Hydrogen in a spherical cavity with a screening cloud: Temple and Lehmann bounds

In atomic units, H = −½∇² − 1/r + 0.75 − 0.0625r² acts in the 3D continuum region r < 2, with ψ = 0 at r = 2. The terms after the first two are the potential of a uniform cloud of charge −1 that fills the ball. Enclose E, the lowest level with ℓ = 0. Levels are counted within that sector.

Bounds, including intermediate ones, are rounded outwards (lower ones down, upper ones up). Gaps and percentages come from the printed numbers.

If E < ρ ≤ E₂, the second level, then (H − E)(H − ρ) ≥ 0. That gives Temple's E ≥ ⟨H⟩ − variance/(ρ − ⟨H⟩) whenever ⟨H⟩ < ρ. The terms 0.75 − 0.0625r² are at least 0.5. Removing the wall at r = 2 lowers every level, to the Coulomb level n = 2, so E₂ ≥ −1²/(2·2²) + 0.5 = 0.3750. A share 0.32 of the kinetic energy holds −1/r above its level n = 1, −0.5/0.32. The other 0.68 sees the empty cavity, whose second level exceeds 4.934, so E₂ ≥ 0.68·4.934 − 0.5/0.32 + 0.5 ≥ 2.292. The tangent 1/r ≤ (1/8)/r² + 2 turns the empty cavity's Bessel order 1/2 into 0. That function's second positive zero exceeds 5.52, so E₂ ≥ 5.52²/8 − 2 + 0.5 ≥ 2.308. Rounding down, take ρ = 2.3.

Put r = 2x and write the radial function as f(x). On 0 < x < 1,
  Hf = [−x f″ − 2f′ − (4 − 6x + 2x³)f]/(8x).
The measure is x² dx, and f needs f(1) = 0. The first three basis functions are
  f₁ = 1 − x,  Hf₁ = −(1/4)/x + 5/4 − (3/4)x − (1/4)x² + (1/4)x³
  f₂ = x − x²,  Hf₂ = −(1/4)/x + 1/4 + (5/4)x − (3/4)x² − (1/4)x³ + (1/4)x⁴
  f₃ = x² − x³,  Hf₃ = −3/4 + x + (5/4)x² − (3/4)x³ − (1/4)x⁴ + (1/4)x⁵
i, j | ⟨fᵢ, fⱼ⟩ | ⟨fᵢ, Hfⱼ⟩ | ⟨Hfᵢ, Hfⱼ⟩
1, 1 | 1/30 | 19/840 | 689/20160
1, 2 | 1/60 | 17/1120 | 1693/40320
2, 2 | 1/105 | 73/5040 | 701/11088
1, 3 | 1/105 | 13/1260 | 4073/110880
2, 3 | 1/168 | 29/2520 | 13969/221760
3, 3 | 1/252 | 283/27720 | 7723/102960

Alone, f₁ has ⟨H⟩ = 19/28 ≈ 0.6786 and variance 0.5648. Subtracting 0.5648/1.621 ≈ 0.3484 gives E ≥ 0.330.
The 2×2 secular equation 1344ε² − 6512ε + 3293 = 0 has roots 0.57359 and 4.2717 (rounded up), so E ≤ 0.57359. Lehmann's vector, which maximizes the Temple bound, is near
  f = 5f₁ − 3f₂ = 5 − 8x + 3x²,
  Hf = −(1/2)/x + 11/2 − (15/2)x + x² + 2x³ − (3/4)x⁴,
with ⟨H⟩ = 101/176 ≈ 0.57386 and variance 0.06141. Subtracting 0.06141/1.726 ≈ 0.03558 gives E ≥ 0.5382.
The 3×3 secular equation 6336ε³ − 101424ε² + 350658ε − 168077 = 0 has roots 0.56993, 4.1085 and 11.330 (rounded up), so E ≤ 0.56993. Lehmann's vector is near
  f = 13f₁ − 12f₂ + 4f₃ = 13 − 25x + 16x² − 4x³,
  Hf = −(1/4)/x + 41/4 − (83/4)x + (43/4)x² + (13/4)x³ − 4x⁴ + x⁵,
with ⟨H⟩ = 36153/63404 ≈ 0.570201 and variance 0.003812. Subtracting 0.003812/1.730 ≈ 0.002203 gives E ≥ 0.56799.

More polynomials close the gap, which is given relative to Δ = E₂ − E ≈ 3.42:
functions | Ritz upper | Temple with Ritz's vector | Lehmann lower | gap/Δ | seconds
1 | 0.68 | 0.33 | 0.33 | 0.10 | 0.001
2 | 0.574 | 0.536 | 0.538 | 0.011 | 0.002
3 | 0.5700 | 0.5669 | 0.5681 | 5.6e-4 | 0.003
4 | 0.5697944 | 0.5697770 | 0.5697847 | 2.8e-6 | 0.003
6 | 0.5697939140 | 0.5697939040 | 0.5697939094 | 1.3e-9 | 0.007

The lower bound that each floor gives, with three functions (the last is min Hψ/ψ for a polynomial with one node):
floor | ρ | Lehmann
free atom | 0.375 | no bound
shared kinetic energy | 2.292 | 0.56814
inverse-square tangent | 2.308 | 0.56816
local energy | 3.99 | 0.56976
At ρ = 2.3, raising the lower bound from 0.5681 to 0.5697939094 closes 89% of the 3-function gap.

Local-energy bounds on the lowest level at four values of ℓ:
ℓ | lower | upper
0 | 0.5697 | 0.5698
1 | 2.2377 | 2.2378
2 | 3.9705 | 3.9706
3 | 5.9719 | 5.9720
So E lies below every level of ℓ = 1, 2 and 3.